Twelve bosons on Haldane's sphere at 2l = 16 with Coulomb repulsion

N = 12 bosons share the 17 orbitals of one Landau level on a sphere, a finite shell with l = 8. That is one flux quantum above the value 2l = (3/2) N − 3 of Jain's ν = 2/3 state. With n_m the number of pairs of angular momentum 2l − m (m even), and Haldane's pseudopotentials V_m as coefficients,
H = 0.9374 n₀ + 0.3626 n₂ + 0.2733 n₄ + 0.2336 n₆ + 0.2112 n₈ + 0.1975 n₁₀ + 0.189 n₁₂ + 0.1841 n₁₄ + 0.1821 n₁₆.
These are the rounded values for 1/r (in units of e²/εℓ) in the n = 0 Landau level, with r the chord in magnetic lengths ℓ and radius √8. There is no neutralizing background. Bound the ground-state energy E.

Bounds are rounded outwards (lower ones down, upper ones up), and the certificate's constant down. Gaps come from the printed numbers, and the shares of the excess are rounded to sum to 100%.

The 9 numbers n_m ≥ 0 sum to 66. Spread evenly over the pair states they give 26.81, the mean energy of all 3.0×10⁷ states. The occupations 20000400000400002 of the L_z orbitals give E ≤ 22.39. An unrestricted condensate (0.1 s) gives E ≤ 23.64. The best vector in 553,981 occupation states (86 s) gives E ≤ 19.77. Gaps to the best upper bound are given as shares of the 7.04 gained below that mean.

Minimizing ⟨H⟩ over mean n_m, under conditions that every state obeys, bounds E from below. The rank-k density multipole has the square G_k = 12 + 2 Σ R_k(m) n_m ≥ 0, where the 6j symbol in R_k(m) = 17(−1)^m{8 8 16−m; 8 8 k} makes it a polynomial in x = (16 − m)(17 − m)/144 − 1: R₁ = x, R₂ = (144 x² + x − 48)/95.
With G₁ alone, the minimum 16.60 has n₄ = 30 and n₆ = 36, where R₁ ≈ 0.083, −0.236 and G₁ = 0. Dually, with rounded multipliers, every V_m ≥ 0.2629 + 0.1243 R₁, and Σ R_k n_m ≥ −6, so E ≥ 66·0.2629 − 6·0.1243 ≥ 16.60.
With G₁ and G₂ alone, the minimum 17.81 has n₂ = 272/21, n₄ ≈ 37.95 and n₁₆ ≈ 15.10, where R₂ ≈ −0.182, −0.494, 1.000 and G₁ = G₂ = 0. Dually, again with rounded multipliers, every V_m ≥ 0.2926 + 0.1802 R₁ + 0.0696 R₂, so E ≥ 66·0.2926 − 6·0.2498 ≥ 17.81.
With G₁, …, G₃ alone, the minimum 18.28 has n₂ ≈ 26.13, n₄ ≈ 10.81, n₈ ≈ 8.19 and n₁₀ ≈ 20.87, where R₃ ≈ −0.461, −0.145, 0.447, 0.189 and G₁ = G₂ = G₃ = 0.
With G₁, …, G₄ alone, the minimum 18.44 has n₀ ≈ 0.249, n₂ ≈ 28.24, n₆ ≈ 9.74, n₈ ≈ 21.81 and n₁₆ ≈ 5.96, where R₄ ≈ 0.304, −0.285, 0.212, −0.277, 1.000 and G₁ = G₂ = G₃ = G₄ = 0.
Each row gives the bound, and the multipole that its minimum violates most, both from unrounded n_m.
conditions | E ≥ | gap | worst multipole | time
G_k, k ≤ 1 | 16.60 | 45% | G₂ = −48 | <1 ms
G_k, k ≤ 2 | 17.81 | 28% | G₃ = −41 | <1 ms
G_k, k ≤ 3 | 18.28 | 21% | G₄ = −18 | 1 ms
G_k, k ≤ 4 | 18.44 | 19% | G₁₁ = −7.7 | 1 ms
G_k, k ≤ 5 | 18.50 | 18% | all ≥ 0 | 1 ms
Onsager's choice, subtracting the potential's own multipole expansion, gives 17.64 (gap 30%).

A rounded certificate for the full linear program subtracts
0.163 G₁ + 0.1296 G₂ + 0.0834 G₃ + 0.0383 G₄ + 0.0093 G₅
from H, leaving the constant −5.0832 and pair energies ≥ 0.3572. So E ≥ 66·0.3572 − 5.0832 ≥ 18.49. The best trial state's excess of 1.28 over that sits, by unrounded values, in G₃ (31%), G₄ (25%), G₂ (18%), G₅ (10%), n₄ (8%) and G₁ (7%), with the other 1% in smaller terms. The unrounded certificate, which isn't printed, proves the stronger 18.50.

In all, 18.50 ≤ E ≤ 19.77, with the lower bound from the unrounded certificate.

The mean n_m at each optimum, and the structure factor from all the unrounded n_m (uncertified):
m | x | spread evenly | linear program | best trial
0 | 0.89 | 14.24 | 0.42 | 3.17
2 | 0.46 | 12.51 | 27.55 | 19.41
4 | 0.08 | 10.78 | 0 | 9.33
6 | −0.24 | 9.06 | 13.44 | 11.85
8 | −0.50 | 7.33 | 16.33 | 8.68
10 | −0.71 | 5.61 | 0 | 6.07
12 | −0.86 | 3.88 | 2.57 | 4.46
14 | −0.96 | 2.16 | 5.69 | 2.53
16 | −1.00 | 0.43 | 0 | 0.49
G_k/12 for k = 1, …, 12, linear program: 0, 0, 0, 0, 0, 3.41, 3.22, 1.62, 2.13, 0.87, 1.11, 1.45.
Best trial: 0.05, 0.14, 0.39, 0.69, 1.18, 1.93, 2.20, 1.90, 1.63, 1.56, 1.64, 1.75.

Adding ⟨H⟩ ≤ 19.77 and extremizing each quantity proves that every ground state has 0.42 ≤ ⟨n₀⟩ ≤ 3.79, 10.76 ≤ ⟨n₂⟩ ≤ 29.18, ⟨G₇⟩ ≤ 59.50 and G₁ ≤ 7.76. As L(L + 1) = 72 G₁, its angular momentum is L ≤ 23, out of a possible 96.